Rydberg blockade on a 23-site patch of the square lattice, at detuning Δ = 0

23 atoms sit on a square grid of spacing 1 (dots are empty):
  1  2  3  4  .
  5  6  7  8  9
 10 11 12 13 14
 15 16 17 18 19
  . 20 21 22 23
A radius of 2.1 blockades 92 pairs. No such pair may be doubly excited. In units of half the Rabi frequency, H = −Σ σˣᵢ − Δk on the allowed configurations, where k counts excited atoms and Δ = 0. Bound the lowest energy E₀.

Bounds, including those on Hψ/ψ, ⟨k⟩ and the cliques' levels, are rounded outwards (lower ones down, upper ones up). Widths come from the printed bounds.

Keeping the blockade only inside the cliques {1,5,10}, {2,4}, {3,6,7,8,12}, {9,13,14,19}, {11,15,16,17,20}, {18,21,22,23} enlarges the space, which can only lower the energy. Each clique is then a superatom whose drive grows as √size, with lowest level −√5 > −2.237, −√4 = −2, −√3 > −1.733 and −√2 > −1.415, so E₀ ≥ −2×2.237 − 2×2 − 1.733 − 1.415 = −11.622.

Off-diagonal elements are ≤ 0, so E₀ ≥ min Hψ/ψ for any ψ > 0 (Barta). The N(k) configurations with k excitations leave at most F(k) atoms free to be excited. Take ψ = 0.47ᵏ. Then Hψ/ψ (last column) is lowest for an excited set that leaves the most free:
k | N | such a set | its free atoms | F | −k/0.47 − 0.47F ≥
0 | 1 | {} | {1…23} | 23 | −10.81
1 | 23 | {1} | {4,7,8,9,11…23} | 17 | −10.12
2 | 161 | {1,4} | {11,12,14…23} | 12 | −9.9
3 | 407 | {1,4,14} | {11,15,16,17,20,21,22} | 7 | −9.68
4 | 332 | {1,4,12,15} | {19,22,23} | 3 | −9.93
5 | 52 | {1,4,11,14,21} | {} | 0 | −10.64
So this ψ gives E₀ ≥ −10.81. From above, ψ = 0.4ᵏ weights the rows by N×0.16ᵏ ≈ 1, 3.68, 4.12, 1.67, 0.218, 0.00545. The unrounded weights give ⟨k⟩ ≥ 1.666, so E₀ ≤ −(2/0.4)⟨k⟩ ≤ −8.33.

Now let ψ be any function of k. Barta gives E₀ ≥ −9.93 if every ratio r(k) = ψ(k+1)/ψ(k) has F(k)r(k) ≤ 9.93 − k/r(k−1). Rounding each down:
  r(0) = 9.93/23 → 0.4317
  r(1) = (9.93 − 1/0.4317)/17 → 0.4478
  r(2) = (9.93 − 2/0.4478)/12 → 0.4553
  r(3) = (9.93 − 3/0.4553)/7 → 0.4772
  r(4) = (9.93 − 4/0.4772)/3 → 0.5159
and finally 9.93 − 5/0.5159 ≈ 0.24 ≥ 0. This is a tridiagonal eigenproblem with squared off-diagonals (k+1)F(k) = 23, 34, 36, 28, 15. Rayleigh's upper bound replaces F(k) by its mean (k+1)N(k+1)/N(k), giving 23, 2²×161/23 ≈ 28.0, 3²×407/161 ≈ 22.8, 4²×332/407 ≈ 13.1, 5²×52/332 ≈ 3.92.

Or each excited atom brings its own factor:
atoms | neighbours | factor | true occupation ≈
1, 23 | 1: {2,3,5,6,10} | 0.52 | 0.14
4, 9, 15, 20 | 4: {2,3,7,8,9,13} | 0.49 | 0.12
2, 5, 19, 22 | 2: {1,3…7,11} | 0.5 | 0.08
3, 10, 14, 21 | 3: {1,2,4,6,7,8,12} | 0.5 | 0.09
8, 16 | 8: {3,4,6,7,9,12,13,14,18} | 0.49 | 0.06
6, 18 | 6: {1,2,3,5,7,8,10,11,12,16} | 0.39 | 0.04
7, 11, 13, 17 | 7: {2…6,8,9,11,12,13,17} | 0.37 | 0.04
12 | 12: {3,6,7,8,10,11,13,14,16,17,18,21} | 0.39 | 0.05
Of the 976 configurations, none is worse than the first of these three:
  {1,4,11,14,21} excited, none free: −1/0.52 − 1/0.49 − 1/0.37 − 2/0.5 ≥ −10.667
  {1,8,11,19,21} excited, none free: −1/0.52 − 1/0.49 − 1/0.37 − 2/0.5 ≥ −10.667
  {1,4,11,19,21} excited, none free: −1/0.52 − 1/0.49 − 1/0.37 − 2/0.5 ≥ −10.667
So E₀ ≥ −10.667, against −10.81 with one factor.

Barta's and Rayleigh's bounds, each optimized separately, with parameters counted after symmetry and widths relative to the 8.5168 that driving provably gains:
  ψ(k), from the two tridiagonal eigenvalues (5 parameters): [−9.9254, −8.3688], 18%
  a factor per excited atom (8 parameters): [−10.6436, −8.4636], 26%
  × a function of k (12 parameters): [−9.4057, −8.4821], 11%
  × a factor per free atom (20 parameters): [−8.7011, −8.5144], 2.2%
  × pair factors at distance 2 in the blockade graph (49 parameters, 0.1 s): [−8.6013, −8.5153], 1.0%
  eigenvector (all 976 configurations): [−8.5169, −8.5168]

Elsewhere ψ(k) gives [−4.49, −4.15] at Δ = −4, [−15.66, −13.10] at Δ = 2 and [−100.75, −100.19] at Δ = 20. For large Δ the ends approach −5Δ − 15/Δ and −5Δ − 3.92/Δ.